Delsarte–Yudin and Cohn–Woo three-point bounds for 21 particles on the sphere S³ with the Coulomb repulsion 1/r

N = 21 classical particles lie on the unit sphere in ℝ⁴, and r is the chord between two. The energy E sums 1/r over all 210 pairs, and E₀ is its minimum.

Bounds are rounded outwards (lower ones down, upper ones up). The percentages that pairs and triples leave or close come from the printed bounds, and shares of the slack are rounded so that they add up.

With t = x·y = 1 − r²/2, a pair has f(t) = 1/(2 − 2t)^(1/2). The zonal polynomials of S³ are P₁ = t, P₂ = (4t² − 1)/3, P₃ = 2t³ − t, P₄ = (16t⁴ − 12t² + 1)/5, P₅ = (16t⁵ − 16t³ + 3t)/3, P₆ = (64t⁶ − 80t⁴ + 24t² − 1)/7, … By the addition theorem, each structure factor S_k = 1 + (2/21) Σ_pairs P_k(t) is a sum of squares. For h = Σ c_k P_k,
E = 220.5 c₀ − 10.5 h(1) + Σ_pairs (f − h) + 10.5 Σ_(k≥1) c_k S_k,
so E₀ ≥ 220.5 c₀ − 10.5 h(1) if h ≤ f and c₁, c₂, … ≥ 0.

Where should h touch f? The uniform moments are ⟨t^j⟩ = 0, 1/4, 0, 1/8, 0, 5/64, … If S₁ to S_m vanished, a particle's 20 partners would have Σ t^j = 21⟨t^j⟩ − 1 = −1, 17/4, −1, 13/8, −1, 41/64, … up to j = m. Rule m, the Gauss or Radau quadrature for these sums, puts w partners at each root t of a polynomial. As f's derivatives are nonnegative, its Hermite interpolant there is an h ≤ f. Each has c_k ≥ 0, and proves E₀ ≥ 10.5 Σ w f. The last column is the rule's own 1 + Σ w P_(m+1)(t), which no real configuration can make negative. All entries are calculated from the unrounded t and w.
m | polynomial | t (w) | f(t) | lower bound | S_(m+1)
1 | 20t + 1 | −1/20 (20) | 0.6901 | 144.9 | −5.6
2 | (t + 1)(76t − 13) | −1 (3.78), 0.171 (16.22) | 0.5000, 0.7766 | 152.12 | −5.4
3 | 64t² + 12t − 13 | −0.554 (9.05), 0.367 (10.95) | 0.5672, 0.8885 | 156.052 | −1.8
4 | (t + 1)(78t² − 2t − 13) | −1 (1.1), −0.396 (9.63), 0.421 (9.27) | 0.5000, 0.5985, 0.9295 | 156.785 | −0.36
5 | 14t³ + 12t² − 3t − 2 | −0.921 (1.61), −0.363 (9.33), 0.427 (9.06) | 0.5101, 0.6057, 0.9343 | 156.837 | 3.9
At m = 6, the rule has a root outside (−1, 1). Rule 5 has S₇ = 1.7, S₈ = −1.0, S₉ = 0.90, S₁₀ = 1.0, S₁₁ = 1.2. Imposing S_k ≥ 0 up to k = 20 gives 156.845.

For an explicit h of degree 5, round the nodes to −0.9, −0.9, −0.4, −0.4, 0.4, 0.4 (doubled where h is tangent). Calculated unrounded and shown to 5 decimals, f's divided differences are
order 0: 0.51299, 0.51299, 0.59761, 0.59761, 0.91287, 0.91287
order 1: 0.135, 0.16925, 0.21343, 0.39407, 0.76073
order 2: 0.06851, 0.08837, 0.2258, 0.45832
order 3: 0.03972, 0.10572, 0.29065
order 4: 0.05076, 0.14226
order 5: 0.07038
h = 0.51299 + 0.135(t + 0.9) + 0.06851(t + 0.9)² + 0.03972(t + 0.9)²(t + 0.4) + 0.05076(t + 0.9)²(t + 0.4)² + 0.07038(t + 0.9)²(t + 0.4)²(t − 0.4)
= 0.70578 + 0.34937t + 0.27626t² + 0.26813t³ + 0.2056t⁴ + 0.07038t⁵
= 0.80054 + 0.50543 P₁ + 0.32285 P₂ + 0.16926 P₃ + 0.06425 P₄ + 0.0132 P₅.
Here f − h = (t + 0.9)²(t + 0.4)²(t − 0.4)² f⁽⁶⁾(ξ)/720 ≥ 0, h(1) = 1.8755 and E₀ ≥ 156.82.

Could real particles follow rule 5? Call its shells A, B, C. The polynomials ℓ_a = Σ ℓ_ak P_k that are 1 on shell a and 0 on the others are 0.1261 − 0.0854 P₁ + 0.9957 P₂, 0.3255 − 1.1199 P₁ − 1.6995 P₂, 0.5484 + 1.2053 P₁ + 0.7038 P₂. Sums of their products would be uniform averages, so a pair in shell c, at t, would carry 21 Σ ℓ_ak ℓ_bk P_k(t)/n_k − ℓ_a(1)δ_bc − ℓ_b(1)δ_ac triangles with the other sides a and b, where n_k = 1, 4, 9 counts harmonics. The table uses the unrounded t and ℓ, and takes each triangle on one of its sides.
ab on c | Gram determinant | count
AA on A | −3.112 | 0.073
AB on A | −1.446 | −0.26
AC on A | −0.155 | 0.798
BB on A | −0.355 | 1.54
BC on A | 0.122 | 8.05
CC on A | −0.55 | 0.212
BB on B | 0.509 | 3.76
BC on B | 0.667 | 4.303
CC on B | 0.371 | 3.366
CC on C | 0.608 | 4.555
The count is negative for AB on A. The count is positive, although a negative determinant forbids the triangle, for AA on A, AC on A, BB on A and CC on A.

For three distinct particles x, y, z let u = x·y, v = x·z, p = y·z − uv and q = (1 − u²)(1 − v²). The zonal polynomials of the azimuths about x become Q₀ = 1, Q₁ = p, Q₂ = (3p² − q)/2, Q₃ = (5p³ − 3pq)/2, Q₄ = (35p⁴ − 30p²q + 3q²)/8, Q₅ = (63p⁵ − 70p³q + 15pq²)/8, … Averaged over triples, M_k[i, j] = 19⟨u^i v^j Q_k⟩ + ⟨u^(i+j) (1 − u²)^k⟩ is positive semidefinite, by the same addition theorem, and the Gram determinant requires q ≥ p². A semidefinite program adds this up to total degree D, and interval arithmetic verifies its bound.
D | moments | nearest shells t (w) with w > 0.06, uncertified | lower bound | seconds
10 | 66 | …, −0.94 (0.5), −0.44 (7.5), −0.16 (2.5), 0.43 (8.8), 0.58 (0.1) | 156.8646 | 0.2
12 | 101 | …, −0.48 (4.9), −0.3 (4.5), 0.05 (0.6), 0.4 (5), 0.47 (3.8) | 156.8860 | 0.7
14 | 146 | …, −0.48 (4.4), −0.33 (4.7), 0.02 (0.8), 0.37 (3.3), 0.46 (5.6) | 156.8956 | 5.0
16 | 203 | …, −0.44 (6.7), −0.26 (2.5), 0.09 (0.6), 0.37 (3.9), 0.47 (5) | 156.9021 | 30

The best of 1000 numerical descents has, numerically, 4 kinds of site (8 + 6 + 6 + 1), with t from −0.999 to 0.520. Its verified energy gives 156.9021 ≤ E₀ ≤ 156.9554. Random positions average 178.25, so the correlation energy (the amount that the upper bound saves) is 21.29. Pairs alone leave 0.52% of the correlation energy. Triples close 17.8% of that at D = 10, 37.1% at D = 12, 45.8% at D = 14 and 51.7% at D = 16, leaving 0.25%.

At D = 12 the gain over pairs (uncertified) falls to 5% without M₁, 51% without M₂, 63% without M₃ and 94% without M₄. It stays above 95% without any one of q ≥ p², M₀ and M₅. These tests don't cover the other constraints. At D = 16, S₁ to S₉ are 0, 0.00026, 0, 0.0031, 0.062, 4.2, 0.39, 0.54, 0.058 in the relaxed optimum (where 0 means under 10⁻⁴) and 9.7×10⁻⁷, 1.1×10⁻⁹, 0.0024, 0.0019, 0.22, 4.0, 0.31, 0.74, 0.16 in the trial. On the trial, the certificate's slack comes from penalized triangles (36%), M₄ (22%), M₂ (14%), M₁ (10%), M₀ (7%) and smaller terms (11%). No pair's slack can exceed the gap, so interval bounds on it show that a ground state has every r ≥ 0.45.